Ground state of a quantum graph with one independent loop and six Dirichlet ends

The wires are AB, BC, BD, CE, CF, EH, EL, FG, GI, IJ, JK, JL, AO, AO, FO, GO, IO, LO of length 1. On each, the Hamiltonian is −d²/dx². At an end marked O, ψ = 0. At the vertices A to L, ψ is continuous and its outgoing slopes add up to zero. Bound the lowest level λ₁.

Bounds are rounded outwards (lower ones down, upper ones up), and the tabulated energies are rounded up. Gaps come from the printed bounds.

The total length is 18, and cutting BD, EH or JK would isolate a part from O, so rearrangement onto an interval with one free end gives λ₁ ≥ π²/1296 ≥ 0.00761.

The torsion function w solves −w″ = 1. Its vertex values, named after the vertices, obey Σ(own − neighbour's)/ℓ = Σℓ/2, summed over a vertex's wires, of lengths ℓ:

6A − 2B = 3
−2A + 6B − 2C − 2D = 3
−2B + 6C − 2E − 2F = 3
−2B + 2D = 1
−2C + 6E − 2H − 2L = 3
−2C + 6F − 2G = 3
−2F + 6G − 2I = 3
−2E + 2H = 1
−2G + 6I − 2J = 3
−2I + 6J − 2K − 2L = 3
−2J + 2K = 1
−2E − 2J + 6L = 3

So (A, B, C, D, E, F, G, H, I, J, K, L) = (277, 612, 655, 685, 731, 403, 335, 804, 383, 595, 668, 515)/146.

wire | ℓ | w, with x from the first end | maximum | ∫w | ∫w²
AB | 1 | 277/146 + 204x/73 − x²/2 | 4.192 at B | 3.128 | 10.224
BC | 1 | 306/73 + 58x/73 − x²/2 | 4.507 at x = 58/73 | 4.422 | 19.566
BD | 1 | 306/73 + x − x²/2 | 4.692 at D | 4.525 | 20.499
CE | 1 | 655/146 + 149x/146 − x²/2 | 5.007 at E | 4.830 | 23.352
CF | 1 | 655/146 − 179x/146 − x²/2 | 4.486 at C | 3.707 | 13.989
EH | 1 | 731/146 + x − x²/2 | 5.507 at H | 5.340 | 28.540
EL | 1 | 731/146 − 143x/146 − x²/2 | 5.007 at E | 4.350 | 19.110
FG | 1 | 403/146 + 5x/146 − x²/2 | 2.761 at x = 5/146 | 2.611 | 6.835
GI | 1 | 335/146 + 121x/146 − x²/2 | 2.638 at x = 121/146 | 2.542 | 6.473
IJ | 1 | 383/146 + 285x/146 − x²/2 | 4.075 at J | 3.433 | 11.960
JK | 1 | 595/146 + x − x²/2 | 4.575 at K | 4.409 | 19.459
JL | 1 | 595/146 − 7x/146 − x²/2 | 4.075 at J | 3.885 | 15.117
AO | 1 | 277/146 − 102x/73 − x²/2 | 1.897 at A | 1.032 | 1.366
AO | 1 | 277/146 − 102x/73 − x²/2 | 1.897 at A | 1.032 | 1.366
FO | 1 | 403/146 − 165x/73 − x²/2 | 2.760 at F | 1.463 | 2.778
GO | 1 | 335/146 − 131x/73 − x²/2 | 2.295 at G | 1.231 | 1.954
IO | 1 | 383/146 − 155x/73 − x²/2 | 2.623 at I | 1.395 | 2.521
LO | 1 | 515/146 − 221x/73 − x²/2 | 3.527 at L | 1.847 | 4.450

For a positive function, the least value of −w″/w is a lower bound (Barta), so λ₁ ≥ 1/max w ≥ 0.1815. As a trial state, w gives λ₁ ≤ ∫w/∫w² ≈ 55.182/209.56, at most 0.2634.

Grounding one more vertex (ψ = 0 there) gives a lowest level of at most λ₂. The new torsion function peaks at 5.093 for A, 29/7 for B, 3.664 for C, 4.800 for D, 121/38 for E, 4.442 for F, 4.996 for G, 3.892 for H, 4.886 for I, 4.265 for J, 4.866 for K and 170/43 for L. With E grounded it has A = 53/38, B = 51/19, C = 75/38, D = 121/38, F = 33/19, G = 33/19, H = 1/2, I = 75/38, J = 51/19, K = 121/38, L = 53/38 and peaks at D and at K, so Barta gives λ₂ ≥ 0.314.

The energy of w is 55.182/209.56 ≈ 0.26332, and its variance is 18/209.56 − 0.26332² ≈ 0.01656. Temple's bound is 0.26332 − 0.01656/(0.314 − 0.26332), which leaves nothing. Each further step solves −v″ = w and replaces w by v. The table gives its energy and variance, and Temple's bound both with λ₂ ≥ 0.314 and with λ₂ ≥ 0.507, which an exact count of levels proves.

step | upper | variance | lower, with 0.314 | with 0.507 | smaller gap/upper | time so far
1 | 0.26333 | 0.01656 | no bound | 0.1953 | 26% | <1 ms
2 | 0.2557 | 0.000334 | 0.2499 | 0.2543 | 0.55% | 2 ms
3 | 0.25524 | 2.6×10⁻⁵ | 0.25479 | 0.25513 | 0.043% | 5 ms
4 | 0.255193 | 2.9×10⁻⁶ | 0.255143 | 0.255181 | 0.0047% | 7 ms